Lattice gas on the rock-salt lattice, with V₁, V₂, V₂′, ε_A and ε_B

The infinite rock-salt lattice consists of the integer points (x, y, z), of type A where x + y + z is even and B where it is odd, with metric R² = x² + y² + z². Each site has an occupation n = 0 or 1, and H = Σ V nᵢnⱼ, counting each pair once, with couplings labelled by symmetry class. A particle also costs ε_A on type A and ε_B on type B.

class | R² | example | pairs per site
1 | 1 | (0,0,0) to (1,0,0), A–B | 3
2 | 2 | (0,0,0) to (1,1,0), A–A | 3
2′ | 2 | (1,0,0) to (0,1,0), B–B | 3

Bound the least energy per site E₀ at each density θ from 0 to 1, for (V₁, V₂, V₂′, ε_A, ε_B) = (10, 8, 6, 0, 5), (5, 4, 3, 0, 0) and (20, 14, −4, 19, 0).

With spatial averages θ = ⟨n⟩ and P = ⟨nᵢnⱼ⟩, the energy per site is E = 3V₁P₁ + 3V₂P₂ + 3V₂′P₂′ + (1/2)ε_A θ_A + (1/2)ε_B θ_B. An inequality that holds in every state of a small cluster can be averaged over all the cluster's symmetry images. That makes it a linear constraint on these moments in any configuration, periodic or not. Below, a, b, c, … are the values on a cluster's sites, in order, and brackets give the classes of their pairs. Coexisting domains of two structures attain the chord between their points (θ, E). Kanamori's method proves a chord to be E₀ by writing E minus the chord as a sum of nonnegative terms. Overall θ = (θ_A + θ_B)/2.

For (10, 8, 6, 0, 5), E = (5/2)θ_B + 30P₁ + 24P₂ + 18P₂′. A search of periodic cells suggests these structures, with moments (θ_A, θ_B, P₁, P₂, P₂′):
I: the empty lattice; (0, 0, 0, 0, 0); θ = 0, E = 0
II: particles only at (0,0,0), with periods (2,0,0), (0,2,0), (0,0,2) (8-site cell, space group Pm-3m); (1/4, 0, 0, 0, 0); θ = 1/8, E = 0
III: particles only at (0,0,0), (1,1,1), with periods (2,0,0), (0,2,0), (0,0,2) (8-site cell, space group Pm-3m); (1/4, 1/4, 0, 0, 0); θ = 1/4, E = 5/8
IV: particles only at (0,0,0), (0,0,1), (1,1,1), with periods (2,0,0), (0,2,0), (0,0,2) (8-site cell, space group P4/mmm); (1/4, 1/2, 1/12, 0, 1/6); θ = 3/8, E = 27/4
V: particles only where x + z ≡ 0 mod 2 (4-site cell, space group P4/mmm); (1/2, 1/2, 1/6, 1/6, 1/6); θ = 1/2, E = 53/4
VI: vacancies only at (0,0,0), (1,0,0), (0,1,1), with periods (2,0,0), (0,2,0), (0,0,2) (8-site cell, space group P4/mmm); (1/2, 3/4, 1/3, 1/6, 1/2); θ = 5/8, E = 199/8
VII: vacancies only at (0,0,0), (1,1,1), with periods (2,0,0), (0,2,0), (0,0,2) (8-site cell, space group Pm-3m); (3/4, 3/4, 1/2, 1/2, 1/2); θ = 3/4, E = 303/8
VIII: vacancies only at (0,0,0), with periods (2,0,0), (0,2,0), (0,0,2) (8-site cell, space group Pm-3m); (3/4, 1, 3/4, 1/2, 1); θ = 7/8, E = 55
IX: the full lattice; (1, 1, 1, 1, 1); θ = 1, E = 149/2

Chord I–II is exact, as E = (5/2)θ_B + 30P₁ + 24P₂ + 18P₂′ ≥ 0.
On the regular tetrahedron a (0,0,0), b (1,1,0), c (1,0,1), d (0,1,1) [types AAAA; all pairs in class 2], the integer N = a+b+c+d has ⟨N⟩ = 4θ_A and ⟨N²⟩ = 4θ_A + 12P₂, so (N−1)(N−2) ≥ 0 gives L₁ = 1 − 4θ_A + 6P₂ ≥ 0.
Chord II–III is exact, as E − (5θ − 5/8) = (5/8)L₁ + 30P₁ + (81/4)P₂ + 18P₂′ ≥ 0.
On the square a (0,0,0), b (1,0,0), c (0,1,0), d (1,1,0) [types ABBA; ab, ac, bd, cd in class 1; ad in 2; bc in 2′], N = a+b+c+d has ⟨N⟩ = 2θ_A + 2θ_B and ⟨N²⟩ = 2θ_A + 2θ_B + 8P₁ + 2P₂ + 2P₂′, so (N−1)(N−2) ≥ 0 gives L₂ = 1 − 2θ_A − 2θ_B + 4P₁ + P₂ + P₂′ ≥ 0.
On the regular tetrahedron a (1,0,0), b (0,1,0), c (0,0,1), d (1,1,1) [types BBBB; all pairs in class 2′], N = a+b+c+d has ⟨N⟩ = 4θ_B and ⟨N²⟩ = 4θ_B + 12P₂′, so (N−1)(N−2) ≥ 0 gives L₃ = 1 − 4θ_B + 6P₂′ ≥ 0.
Chord III–IV is exact, as E − (49θ − 93/8) = (19/8)L₁ + (15/2)L₂ + (7/4)L₃ + (9/4)P₂ ≥ 0.
On (1,0,0), (0,1,0), (0,0,1) [types BBB; all pairs in class 2′], (a+b+c−1)(a+b+c−2) ≥ 0 gives L₄ = 1 − 3θ_B + 3P₂′ ≥ 0.
Chord IV–V is exact, as E − (52θ − 51/4) = (11/4)L₁ + (15/2)L₂ + L₃ + (3/2)L₄ ≥ 0.
On the sites of L₁, N = a+b+c+d has ⟨N⟩ = 4θ_A and ⟨N²⟩ = 4θ_A + 12P₂, so (N−2)(N−3) ≥ 0 gives L₅ = 3 − 8θ_A + 6P₂ ≥ 0.
On the tetrahedron a (0,0,0), b (1,0,0), c (1,1,0), d (1,0,1) [types ABAA; ab, bc, bd in 1; ac, ad, cd in 2], N = a+b+c+d has ⟨N⟩ = 3θ_A + θ_B and ⟨N²⟩ = 3θ_A + θ_B + 6P₁ + 6P₂, so (N−2)(N−3) ≥ 0 gives L₆ = 3 − 6θ_A − 2θ_B + 3P₁ + 3P₂ ≥ 0.
On the tetrahedron a (0,0,0), b (1,0,0), c (0,1,0), d (0,0,1) [types ABBB; ab, ac, ad in 1; bc, bd, cd in 2′], N = a+b+c+d has ⟨N⟩ = θ_A + 3θ_B and ⟨N²⟩ = θ_A + 3θ_B + 6P₁ + 6P₂′, so (N−2)(N−3) ≥ 0 gives L₇ = 3 − 2θ_A − 6θ_B + 3P₁ + 3P₂′ ≥ 0.
Chord V–VI is exact, as E − (93θ − 133/4) = (11/8)L₁ + (5/8)L₅ + 4L₆ + 6L₇ ≥ 0.
On (1,0,0), (0,1,0) [types BB; in class 2′], L₈ = ⟨(1−a)(1−b)⟩ = 1 − 2θ_B + P₂′ ≥ 0.
Chord VI–VII is exact, as E − (104θ − 321/8) = (5/8)L₅ + (27/4)L₆ + (13/4)L₇ + (33/4)L₈ ≥ 0.
On (0,0,0), (1,1,0) [types AA; in class 2], L₉ = ⟨(1−a)(1−b)⟩ = 1 − 2θ_A + P₂ ≥ 0.
On (0,0,0), (1,0,0) [types AB; in class 1], L₁₀ = ⟨(1−a)(1−b)⟩ = 1 − θ_A − θ_B + P₁ ≥ 0.
Chord VII–VIII is exact, as E − (137θ − 519/8) = (19/8)L₅ + 18L₈ + (39/4)L₉ + 30L₁₀ ≥ 0.
Chord VIII–IX is exact, as E − (156θ − 163/2) = 18L₈ + 24L₉ + 30L₁₀ + (19/2)(1 − θ_B) ≥ 0.

So at chemical potential μ the ground state has θ = 1/8 for 0 < μ < 5, θ = 1/4 for 5 < μ < 49, θ = 3/8 for 49 < μ < 52, θ = 1/2 for 52 < μ < 93, θ = 5/8 for 93 < μ < 104, θ = 3/4 for 104 < μ < 137 and θ = 7/8 for 137 < μ < 156. A linear program at fixed θ also bounds E₀, starting from the range that the one-site moments leave each term alone (Fréchet's inequalities). The table gives its bound at the θ of II, III, IV, V, VI, VII and VIII as larger clusters are admitted, and the worst gap there, relative to the 6 by which V beats a random arrangement with the same θ, which has E = 77/4.

θ | 1/8 | 1/4 | 3/8 | 1/2 | 5/8 | 3/4 | 7/8 | gap
each term alone (Fréchet) | 0 | 0 | 5/8 | 5/4 | 147/8 | 71/2 | 55 | 200%
plus L on ≤ 3 sites | 0 | 0 | 5/8 | 17/4 | 147/8 | 71/2 | 55 | 150%
plus L on ≤ 4 sites | 0 | 5/8 | 27/4 | 53/4 | 199/8 | 303/8 | 55 | 0

For (5, 4, 3, 0, 0), E = 15P₁ + 12P₂ + 9P₂′. The candidates are:
I: θ = 0, E = 0
III: θ = 1/4, E = 0
IV: θ = 3/8, E = 11/4
V: θ = 1/2, E = 6
VI: θ = 5/8, E = 23/2
VII: θ = 3/4, E = 18
VIII: θ = 7/8, E = 105/4
IX: θ = 1, E = 36

Chord I–III is exact, as E = 15P₁ + 12P₂ + 9P₂′ ≥ 0.
Chord III–IV is exact, as E − (22θ − 11/2) = (7/8)L₁ + (15/4)L₂ + (7/8)L₃ + 3P₂ ≥ 0.
On the sites of L₆, N = a+b+c+d has ⟨N⟩ = 3θ_A + θ_B and ⟨N²⟩ = 3θ_A + θ_B + 6P₁ + 6P₂, so (N−1)(N−2) ≥ 0 gives L₁₁ = 1 − 3θ_A − θ_B + 3P₁ + 3P₂ ≥ 0.
Chord IV–V is exact, as E − (26θ − 7) = L₂ + (1/3)L₃ + 2L₄ + (11/3)L₁₁ ≥ 0.
Chord V–VI is exact, as E − (44θ − 16) = L₁ + 2L₆ + 3L₇ ≥ 0.
Chord VI–VII is exact, as E − (52θ − 21) = 4L₆ + L₇ + 6L₈ ≥ 0.
Chord VII–VIII is exact, as E − (66θ − 63/2) = (3/2)L₅ + 9L₈ + 3L₉ + 15L₁₀ ≥ 0.
Chord VIII–IX is exact, as E − (78θ − 42) = 9L₈ + 12L₉ + 15L₁₀ + 6(1 − θ_B) ≥ 0.
So θ = 1/4 for 0 < μ < 22, θ = 3/8 for 22 < μ < 26, θ = 1/2 for 26 < μ < 44, θ = 5/8 for 44 < μ < 52, θ = 3/4 for 52 < μ < 66 and θ = 7/8 for 66 < μ < 78.

For (20, 14, −4, 19, 0), E = (19/2)θ_A + 60P₁ + 42P₂ − 12P₂′. The candidates are:
I: θ = 0, E = 0
X: vacancies on type A and particles on type B; (0, 1, 0, 0, 1); θ = 1/2, E = −12
XI: vacancies only at (0,0,0), (1,1,0), (1,0,1), with periods (2,0,0), (0,2,0), (0,0,2) (8-site cell, space group Pm-3m); (1/4, 1, 1/4, 0, 1); θ = 5/8, E = 43/8
XII: vacancies only at (0,0,0), with periods (1,0,1), (1,0,−1), (0,2,0) (4-site cell, space group P4/mmm); (1/2, 1, 1/2, 1/6, 1); θ = 3/4, E = 119/4
VIII: θ = 7/8, E = 489/8
IX: θ = 1, E = 199/2

On the sites of L₈, L₁₂ = ⟨b(1−a)⟩ = θ_B − P₂′ ≥ 0.
Chord I–X is exact, as E + 24θ = 12L₁₂ + (43/2)θ_A + 60P₁ + 42P₂ ≥ 0.
Chord X–XI is exact, as E − (139θ − 163/2) = 60L₁₀ + (19/2)(1 − θ_B) + 42P₂ + 12(1 − P₂′) ≥ 0.
Chord XI–XII is exact, as E − (195θ − 233/2) = 7L₁ + 60L₁₀ + (75/2)(1 − θ_B) + 12(1 − P₂′) ≥ 0.
Chord XII–VIII is exact, as E − (251θ − 317/2) = 7L₅ + 60L₁₀ + (131/2)(1 − θ_B) + 12(1 − P₂′) ≥ 0.
Chord VIII–IX is exact, as E − (307θ − 415/2) = 42L₉ + 60L₁₀ + (187/2)(1 − θ_B) + 12(1 − P₂′) ≥ 0.
So θ = 1/2 for −24 < μ < 139, θ = 5/8 for 139 < μ < 195, θ = 3/4 for 195 < μ < 251 and θ = 7/8 for 251 < μ < 307.

The searches whose results were kept took 0.9 s.